A one-dimensional mixture of five Bose gases with contact repulsion

Spinless particles fill an infinite line, with ħ = 1, total density 1 and pair potentials λc δ(x − x′). We bound the ground-state energy per particle, E, at λ = 0.05, 0.1, 1 and 10.

Species | Density | Mass | c with A | c with B | c with C | c with D | c with E
A (boson) | 0.2 | 1 | 5 | 3 | 1 | 2 | 0
B (boson) | 0.2 | 0.5 | 3 | 6 | 3 | 2 | 0
C (boson) | 0.2 | 5 | 1 | 3 | 4 | 2 | 2
D (boson) | 0.1 | 1 | 2 | 2 | 2 | 4 | 2
E (boson) | 0.3 | 4 | 0 | 0 | 2 | 2 | 8

Bounds on E and e(γ) are rounded outwards (lower ones down, upper ones up). Gaps come from the printed numbers.

A Lieb–Liniger gas of density n, inverse mass μ and coupling g has the energy density μn³e(γ)/2, with γ = g/(μn). Here e rises from γ at weak coupling to π²/3, and is enclosed from its integral equation, at the unrounded γ. The lowest state of any symmetry is bosonic, so this is a lower bound for any set of species that share μ and g. Split H into such pieces, where the μ's of those that hold a species add to at most its 1/mass, and the g's of those that hold a pair to at most its λc. The pieces' energies add to a lower bound.

λ | Piece | n | μ | g | γ | e(γ) ≥ | Energy
0.05 | ABC | 0.6 | 0.067 | 0.05 | 1.24 | 0.7530 | 0.00545
0.05 | ABD | 0.5 | 0.7 | 0.1 | 0.286 | 0.2261 | 0.00989
0.05 | CDE | 0.6 | 0.094 | 0.1 | 1.77 | 0.9686 | 0.00983
0.05 | BC | 0.4 | 0.0382 | 0.05 | 3.27 | 1.421 | 0.00174
0.05 | A | 0.2 | 0.233 | 0.1 | 2.15 | 1.099 | 0.00102
0.05 | B | 0.2 | 1.1948 | 0.1 | 0.418 | 0.3148 | 0.00150
0.05 | E | 0.3 | 0.156 | 0.3 | 6.41 | 1.972 | 0.00415
So E ≥ 0.0335. Unused coupling: BC 0.05.
0.1 | ABC | 0.6 | 0.077 | 0.1 | 2.16 | 1.1060 | 0.00920
0.1 | ABD | 0.5 | 0.72 | 0.2 | 0.556 | 0.39957 | 0.01798
0.1 | CDE | 0.6 | 0.11 | 0.2 | 3.03 | 1.3599 | 0.01616
0.1 | BC | 0.4 | 0.013 | 0.04 | 7.69 | 2.1161 | 0.00088
0.1 | A | 0.2 | 0.203 | 0.2 | 4.93 | 1.7565 | 0.00143
0.1 | B | 0.2 | 1.19 | 0.26 | 1.09 | 0.68357 | 0.00325
0.1 | E | 0.3 | 0.14 | 0.6 | 14.3 | 2.5433 | 0.00481
So E ≥ 0.0537. Unused coupling: BC 0.16, CC 0.06.
1 | ABCD | 0.7 | 0.084 | 0.47 | 7.99 | 2.145 | 0.0309
1 | ABD | 0.5 | 0.67 | 1.53 | 4.57 | 1.693 | 0.0709
1 | CDE | 0.6 | 0.116 | 1.35 | 19.4 | 2.709 | 0.0339
1 | AB | 0.4 | 0.246 | 1 | 10.2 | 2.322 | 0.0183
1 | DE | 0.4 | 0.13 | 0.647 | 12.4 | 2.458 | 0.0102
1 | B | 0.2 | 1 | 3 | 15.0 | 2.571 | 0.0103
1 | E | 0.3 | 0.004 | 6.003 | 5000 | 3.287 | 0.0002
So E ≥ 0.174. Unused coupling: AA 2, AC 0.53, BC 2.53, CC 2.18, CD 0.18, CE 0.65, DD 0.003, DE 0.003.
10 | ABCD | 0.7 | 0.2 | 7.1 | 50.7 | 3.045 | 0.1044
10 | ABD | 0.5 | 0.764 | 12.9 | 33.8 | 2.933 | 0.1401
10 | AB | 0.4 | 0.036 | 5 | 347 | 3.252 | 0.0037
10 | DE | 0.4 | 0.036 | 18.5 | 1280 | 3.279 | 0.0038
10 | B | 0.2 | 1 | 35 | 175 | 3.215 | 0.0129
10 | E | 0.3 | 0.214 | 61.5 | 958 | 3.276 | 0.0095
So E ≥ 0.274. Unused coupling: AA 25, AB 5, AC 2.9, BC 22.9, CC 32.9, CD 12.9, CE 20, DD 1.5, DE 1.5.

From above, a group of species shares one Lieb–Liniger wavefunction, with μ averaged over its particles and g over its pairs. Groups that overlap are independent, and add the mean field λc n n′ for each two of their species. Separate domains divide the line; n is then the density inside one, and its energy is weighted by its share.

λ | Group | Domain (share) | n | μ | g | γ | e(γ) ≤ | Energy
0.05 | AB | 1 (1) | 0.4 | 1.5 | 0.2125 | 0.354 | 0.2729 | 0.01310
0.05 | C | 1 (1) | 0.2 | 0.2 | 0.2 | 5.00 | 1.769 | 0.00142
0.05 | D | 1 (1) | 0.1 | 1 | 0.2 | 2.00 | 1.051 | 0.00053
0.05 | E | 1 (1) | 0.3 | 0.25 | 0.4 | 5.33 | 1.823 | 0.00615
Mean field adds 0.02300, so E ≤ 0.0442.
0.1 | AB | 1 (0.68) | 10/17 | 1.5 | 0.425 | 0.482 | 0.3547 | 0.03682
0.1 | E | 1 (0.68) | 15/34 | 0.25 | 0.8 | 7.25 | 2.071 | 0.01512
0.1 | C | 2 (0.32) | 0.625 | 0.2 | 0.4 | 3.20 | 1.404 | 0.01097
0.1 | D | 2 (0.32) | 5/16 | 1 | 0.4 | 1.28 | 0.7691 | 0.00376
Mean field adds 0.01250, so E ≤ 0.0792.
1 | AB | 1 (0.66) | 20/33 | 1.5 | 4.25 | 4.68 | 1.714 | 0.1889
1 | E | 1 (0.66) | 5/11 | 0.25 | 8 | 70.4 | 3.111 | 0.0241
1 | C | 2 (0.2) | 1 | 0.2 | 4 | 20.0 | 2.725 | 0.0545
1 | D | 3 (0.14) | 5/7 | 1 | 4 | 5.60 | 1.863 | 0.0475
So E ≤ 0.315.
10 | AB | 1 (0.68) | 10/17 | 1.5 | 42.5 | 48.2 | 3.034 | 0.3149
10 | E | 1 (0.68) | 15/34 | 0.25 | 80 | 725 | 3.272 | 0.0239
10 | C | 2 (0.17) | 20/17 | 0.2 | 40 | 170 | 3.214 | 0.0890
10 | D | 3 (0.15) | 2/3 | 1 | 40 | 60.0 | 3.082 | 0.0685
So E ≤ 0.497.

Method | λ = 0.05 | λ = 0.1 | λ = 1 | λ = 10
E ≥, pieces of one species (0.04 s per λ) | 0.0151 | 0.0223 | 0.046 | 0.053
E ≥, pieces of up to two species (0.2 s) | 0.0291 | 0.0459 | 0.134 | 0.185
E ≥, pieces of up to three species (0.3 s) | 0.0335 | 0.0537 | 0.173 | 0.258
E ≥, pieces of up to four species (0.2 s) | 0.0335 | 0.0537 | 0.174 | 0.274
E ≥, pieces of up to five species (0.2 s) | 0.0335 | 0.0537 | 0.174 | 0.274
E ≤, all independent | 0.0442 | 0.0804 | 0.627 | 5.854
E ≤, one group | 0.0532 | 0.0988 | 0.561 | 1.184
E ≤, all apart | 0.0989 | 0.1701 | 0.641 | 0.980
E ≤, best grouping | 0.0442 | 0.0792 | 0.315 | 0.497
best gap/upper bound | 24% | 32% | 45% | 45%